Two-electron density-matrix bounds for arsabenzene (C₅H₅As), (8e, 7o)

The model geometry is planar C2v, with these bond lengths in Å: C1–C2, C1–C5 1.39; C2–C3, C4–C5 1.38; C3–As, C4–As 1.85; C1–H1 1.08; C2–H2, C5–H5 1.08; C3–H3, C4–H4 1.09. Angles: C5–C1–C2 124°, C3–C2–C1 124°, H2–C2–C1 117°, H3–C3–C2 117°. H is the Coulomb Hamiltonian of 8 electrons in the 7 natural orbitals of a ¹A₁ CASSCF/def2-SVP solution, with 30 inner orbitals (16 a₁, 1 a₂, 3 b₁, 10 b₂) kept full. This finite model is defined by its integrals in double precision, and its lower bounds say nothing about the continuum.

Orbitals (C2v labels; main atomic weights):
1 (a₁): on As; As 4s 56%, As 4p 39%
2 (b₁): π(C–C, C–As); C2/C5 2p 41%, C3/C4 2p 29%, C1 2p 22%
3 (a₂): π(C2–C3, C4–C5); C3/C4 2p 51%, C2/C5 2p 48%
4 (b₁): π(C–C, C–As); As 4p 42%, C1 2p 28%
5 (b₁): π*(C–As); As 4p 40%, C1 2p 27%, C3/C4 2p 25%
6 (a₂): π*(C2–C3, C4–C5); C2/C5 2p 51%, C3/C4 2p 48%
7 (b₁): π*(C–C); C2/C5 2p 43%, C3/C4 2p 26%, C1 2p 23%

The determinant Φ with occupations |2222000⟩ lies at −2426.0018 hartree. E is H's lowest singlet eigenvalue, in millihartree (mEh) from there, and −E will be called the correlation energy. How closely does each positivity condition bound E, and what does it forbid?

Energy bounds are rounded outwards (lower ones down, upper ones up). The gaps and percentages that follow come from the printed numbers, and are rounded down where marked ≥.

⟨H⟩ is linear in the one- and two-electron density matrices (the moments), so its minimum under conditions that every state obeys is a lower bound, here certified in interval arithmetic. The minimizing moments are called the optimum. With annihilators a, occupations n = a†a and their total N, ⟨B†B⟩ ≥ 0 for any linear combination B of monomials aa (D), a†a† (Q) or a†a (G). For aaa (T1) or a†aa (T2), the three-electron terms cancel in ⟨B†B + BB†⟩ ≥ 0. The moments are spin-invariant, and obey the sum rules ⟨X(N − 8)⟩ = ⟨XS_z⟩ = 0 for X = 1 or a†a. So the 8 electrons form 10 singlet and 18 triplet pairs, and the 6 holes 6 and 9. The 245 distinct moments fill blocks of these sizes.
operators | A₁ | A₂ | B₁ | B₂
D, Q, spin 0 | 14 | 2 | 4 | 8
D, Q, spin 1 | 7 | 2 | 4 | 8
G, spin 0 | 21 | 4 | 8 | 16
G, spin 1 | 21 | 4 | 8 | 16
T1, spin 1/2 | 20 | 36 | 40 | 16
T1, spin 3/2 | 7 | 12 | 8 | 8
T2, spin 1/2 | 61 | 110 | 124 | 48
T2, spin 3/2 | 27 | 48 | 48 | 24

H couples Φ by V = 71 mEh to a function with occupations |2220200⟩ that lies Δ = 377 above it, so those two alone reach about Δ/2 − √(V² + Δ²/4) = −13. Full CI (152 ¹A₁ functions) gives a state Ψ with the leading weights |2222000⟩ 0.864, |2220200⟩ 0.035, |2211110⟩ 0.034, |2202020⟩ 0.019, |2112011⟩ 0.015, |2121101⟩ 0.014 and occupations 1.996, 1.954, 1.897, 1.869, 0.136, 0.103, 0.043. Ψ proves E ≤ −76.520 and is numerically exact, so a lower bound's gap to that is its own slack. Among cheaper upper bounds, CISD (35 functions) gives −70.3, CISDT (80 functions) gives −71.5 and CISDTQ (130 functions) gives −76.448.

In the ladder, Pauli caps each spin orbital at one electron. An eigenvalue is the least value of a condition's mean square over B with coefficients of norm 1, and the last column has those below −10⁻⁵ of the next two conditions, at each optimum.
conditions | E ≥ | gap | gap over −E | seconds | eigenvalues
D | −2851 | 2774.48 | 3626% | 0.02 | Q −3.0, G −12
D+Pauli | −2006 | 1929.48 | 2522% | 0.02 | Q −1.0, G −5.5
DQ | −418 | 341.48 | 446% | 0.03 | G −2.0, T1 −0.50
DG | −96.41 | 19.89 | 26% | 0.05 | Q −0.058, T1 −0.057
DQG | −88.65 | 12.13 | 16% | 0.06 | T1 −0.015, T2 −0.021
DQG+T1 | −79.85 | 3.33 | 4.4% | 0.1 | T2 −0.0030
DQG+T2 | −77.109 | 0.589 | 0.77% | 0.7 | T1 −0.00005
DQG+T1+T2 | −77.108 | 0.588 | 0.77% | 0.7 | –

D alone lets orbital 1 [on As] hold 4.00 electrons, and Pauli closes 30% of the D gap.

The D+Pauli optimum violates Q, for example on orbital 1 [on As]. For B = a†₁↑a†₁↓, B†B = (1−n₁↑)(1−n₁↓) = 1 − n₁↑ − n₁↓ + n₁↑n₁↓ has the mean 0.002 in Ψ, but −1.000 in that optimum. In all, Q closes 82% of the D+Pauli gap. Imposing this inequality alone gives E ≥ −1715, or 18% of the gain from Q.

The DQ optimum violates G, for example on orbitals 3 [π(C2–C3, C4–C5)] and 6 [π*(C2–C3, C4–C5)]. For B = a†₃↑a₆↑, B†B = (1−n₃↑)n₆↑ = n₆↑ − n₃↑n₆↑ has the mean 0.033 in Ψ, but −0.500 in that optimum. In all, G closes 96% of the DQ gap. Imposing this inequality alone gains next to nothing. All of G on these 2 orbitals gives E ≥ −416, or 0.6% of the gain from G.

The DG optimum violates Q, for example on orbitals 1 [on As], 4 [π(C–C, C–As)] and 5 [π*(C–As)]. Take B₁ = a†₅↑a†₅↓, B₂ = a†₄↑a†₄↓ and B₃ = a†₁↑a†₁↓.
rounded mean of | Ψ | DG
B₁†B₁ = (1−n₅↑)(1−n₅↓) = 1 − n₅↑ − n₅↓ + n₅↑n₅↓ | 0.906 | 0.910
B₂†B₂ = (1−n₄↑)(1−n₄↓) = 1 − n₄↑ − n₄↓ + n₄↑n₄↓ | 0.040 | 0.037
B₃†B₃ = (1−n₁↑)(1−n₁↓) = 1 − n₁↑ − n₁↓ + n₁↑n₁↓ | 0.002 | 0.006
B₁†B₂ = a₅↓a₅↑a†₄↑a†₄↓ = a†₄↑a†₄↓a₅↓a₅↑ | −0.185 | −0.183
B₁†B₃ = a₅↓a₅↑a†₁↑a†₁↓ = a†₁↑a†₁↓a₅↓a₅↑ | −0.033 | −0.090
B₂†B₃ = a₄↓a₄↑a†₁↑a†₁↓ = a†₁↑a†₁↓a₄↓a₄↑ | 0.007 | −0.005
For B = B₁ + 3B₂ + 3B₃, the last column gives ⟨B†B⟩ = 0.910 + 9×0.037 + 9×0.006 − 6×0.183 − 6×0.090 − 18×0.005 = −0.431, against 0.102 in Ψ. In all, Q closes 39% of the DG gap. Imposing this 3×3 block alone gives E ≥ −95.90, or 6.6% of the gain from Q. All of Q on these 3 orbitals gives E ≥ −94.72, or 22% of that gain.

The DQG optimum violates T1, for example on orbitals 2 [π(C–C, C–As)], 3 [π(C2–C3, C4–C5)], 4 [π(C–C, C–As)], 5 [π*(C–As)] and 6 [π*(C2–C3, C4–C5)]. Take B₁ = a₄↑a₃↑a₂↑ and B₂ = a₆↑a₅↑a₂↑ (braces are anticommutators).
rounded mean of | Ψ | DQG
{B₁†, B₁} = n₂↑n₃↑n₄↑ + (1−n₂↑)(1−n₃↑)(1−n₄↑) = 1 − n₂↑ − n₃↑ − n₄↑ + n₂↑n₃↑ + n₂↑n₄↑ + n₃↑n₄↑ | 0.8732 | 0.8844
{B₂†, B₂} = n₂↑n₅↑n₆↑ + (1−n₂↑)(1−n₅↑)(1−n₆↑) | 0.0146 | 0.0060
{B₁†, B₂} = [n₂↑ + (1−n₂↑)]a†₃↑a†₄↑a₆↑a₅↑ = a†₃↑a†₄↑a₆↑a₅↑ | −0.0784 | −0.0932
In the last column the cross term's size exceeds the Cauchy–Schwarz limit √(0.8844×0.0060) = 0.0728. For B = B₁ + 7B₂, ⟨B†B + BB†⟩ = 0.8844 + 49×0.0060 − 14×0.0932 = −0.1264, against 0.4910 in Ψ. In all, T1 closes 73% of the DQG gap. Imposing this 2×2 block alone gives E ≥ −88.57, or 0.9% of the gain from T1. All of T1 on these 5 orbitals gives E ≥ −86.77, or 21% of that gain.

The DQG optimum violates T2, for example on orbitals 2 [π(C–C, C–As)], 3 [π(C2–C3, C4–C5)] and 5 [π*(C–As)]. Take B₁ = a†₂↓a₅↑a₃↑ and B₂ = a†₃↓a₅↑a₂↑.
rounded mean of | Ψ | DQG
{B₁†, B₁} = (1−n₂↓)n₃↑n₅↑ + n₂↓(1−n₃↑)(1−n₅↑) = n₂↓ − n₂↓n₃↑ − n₂↓n₅↑ + n₃↑n₅↑ | 0.026 | 0.023
{B₂†, B₂} = n₂↑(1−n₃↓)n₅↑ + (1−n₂↑)n₃↓(1−n₅↑) | 0.010 | −0.002
{B₁†, B₂} = −[n₅↑ + (1−n₅↑)]a†₃↑a†₃↓a₂↓a₂↑ = −a†₃↑a†₃↓a₂↓a₂↑ | −0.010 | −0.014
The last column's −0.002 for B₂ is already impossible, and the cross term makes it worse. For B = B₁ + 2B₂, ⟨B†B + BB†⟩ = 0.023 − 4×0.002 − 4×0.014 = −0.041, against 0.026 in Ψ. In all, T2 closes 95% of the DQG gap. Imposing this 2×2 block alone gives E ≥ −88.26, or 3.4% of the gain from T2. All of T2 on these 3 orbitals gives E ≥ −88.09, or 4.9% of that gain.

The DQG+T1 optimum violates T2, for example on orbitals 1 [on As] and 3 [π(C2–C3, C4–C5)]. For B = a†₁↓a₃↑a₁↑, {B†, B} = n₁↑(1−n₁↓)n₃↑ + (1−n₁↑)n₁↓(1−n₃↑) = n₁↓ − n₁↑n₁↓ + n₁↑n₃↑ − n₁↓n₃↑ has the rounded mean 0.0000 in Ψ, but −0.0005 in that optimum. In all, T2 closes 82% of the DQG+T1 gap. Imposing this inequality alone gains next to nothing. All of T2 on these 2 orbitals gains next to nothing.

The optima's moments, here and above, are uncertified. In this selection, n with no arrow counts both spins, and S is an orbital's spin.
rounded mean of | Ψ | DQG+T1+T2 | DQG+T1 | DQG | DQ
n₁ | 1.996 | 1.996 | 1.994 | 1.995 | 2.000
n₂ | 1.954 | 1.953 | 1.953 | 1.943 | 1.000
n₃ | 1.897 | 1.895 | 1.888 | 1.888 | 1.000
n₄ | 1.869 | 1.868 | 1.863 | 1.859 | 1.000
n₅ | 0.136 | 0.138 | 0.145 | 0.147 | 1.000
n₆ | 0.103 | 0.106 | 0.114 | 0.113 | 1.000
n₇ | 0.043 | 0.044 | 0.044 | 0.055 | 1.000
a†₅↑a†₅↓a₄↓a₄↑ | −0.185 | −0.185 | −0.187 | −0.189 | −0.300
a†₆↑a†₆↓a₃↓a₃↑ | −0.140 | −0.141 | −0.144 | −0.138 | −0.232
a†₇↑a†₇↓a₂↓a₂↑ | −0.050 | −0.049 | −0.048 | −0.032 | −0.003
S₄·S₆ | −0.025 | −0.025 | −0.027 | −0.031 | −0.016
S₃·S₅ | −0.024 | −0.025 | −0.026 | −0.030 | −0.026

So −77.108 ≤ E ≤ −76.520. CISD provably holds at least 70.3/88.65 ≥ 79.3% of the correlation energy by DQG, and 70.3/77.108 ≥ 91.1% by DQG+T1+T2.